A Delsarte–Yudin test of the axes through an eigenspace embedding of the block graph of a Steiner system S(2, 4, 25) as a ground state of 1/(r² + 2) on ℝP²³

N = 50 undirected axes in ℝ²⁴ act as classical particles. Two at an angle θ have the distance r = sin θ. The energy E sums 1/(r² + 2) over all 1225 pairs, and E₀ is its minimum. The candidate is the axes through the vertices of the block graph of a Steiner system S(2, 4, 25), which is distance-regular with intersection array {28, 12; 1, 16}, projected on the eigenspace 3 of its adjacency matrix and normalized.

Bounds are rounded outwards (lower ones down, upper ones up). Unlike other decimals, differences from a bound (also as percentages) use its printed value.

A vertex has 28, 21 others at graph distances 1, 2. The eigenvalue equation for the inner products t_i at distance i reads 28t₁ = 3, 1 + 15t₁ + 12t₂ = 3t₁, so they are 3/28, −4/21. Their squares sum to 25/12 over all vertices, which confirms the dimension 50/(25/12) = 24. For axes these inner products are squared.

With t = cos²θ, a pair has f(t) = 1/(3 − t). The zonal polynomials of ℝP²³ are P₁ = (24t − 1)/23, P₂ = (728t² − 156t + 3)/575, P₃ = (1792t³ − 840t² + 84t − 1)/1035, … Decimals are calculated from unrounded values, and then rounded.
t | partners n | f | P₁ | P₂ | P₃
9/784 | 28 | 784/2343 | −71/2254 | 573/252448 | −0.00013884
16/441 | 21 | 441/1307 | −19/3381 | −1891/639009 | 0.00099274
So E/N = ½ Σ n f = 8.2274386. The candidate's structure factors S_k = 1 + Σ n P_k are S₁ = 0, S₂ = 4975/4968, S₃ = 1.0170, so it's a 1-design. Any configuration's S_k are sums of squares, and for h = Σ c_k P_k,
2E/N = 50c₀ − h(1) + Σ n (f − h) + Σ_(k≥1) c_k S_k.
A bound needs h ≤ f and c₁, c₂, … ≥ 0.

Interpolating f at its own 9/784, 9/784, 16/441, 16/441 gives Newton coefficients 784/2343, 0.11196636, 0.037779008, 0.012747163, and h = 0.33815191 + 0.11473919 P₁ + 0.033962197 P₂ + 0.0073623405 P₃. It proves E₀/N ≥ 8.20668, and misses the candidate by (c₂S₂ + c₃S₃)/2 ≈ 0.021.

With S₁ = 0 the 49 partners have the mean t = 13/588, so Jensen's inequality suggests a tangent nearby. At t = 1/45, f = 45/134 and f′ = 2025/17956, so the tangent is h = 48555/143648 + (15525/143648) P₁. The slack f − h = (2025/17956)(t − 1/45)²/(3 − t) is nonnegative on [0, 1). Hence E₀/N ≥ (50c₀ − h(1))/2 = (50 × 48555/143648 − 4005/8978)/2, and
8.227298 ≤ E₀/N ≤ 8.227439.

These bounds differ by 0.000141, which is 0.25% of the 0.0573 saved over random positions. Of the slack, 43.6% comes from t = 9/784 and 56.4% from t = 16/441. The candidate is not a ground state: numerical descent reaches a verified E/N ≤ 8.227349, which is below the candidate's E/N by 8.96×10⁻⁵, or 64% of the gap. So 8.227298 ≤ E₀/N ≤ 8.227349.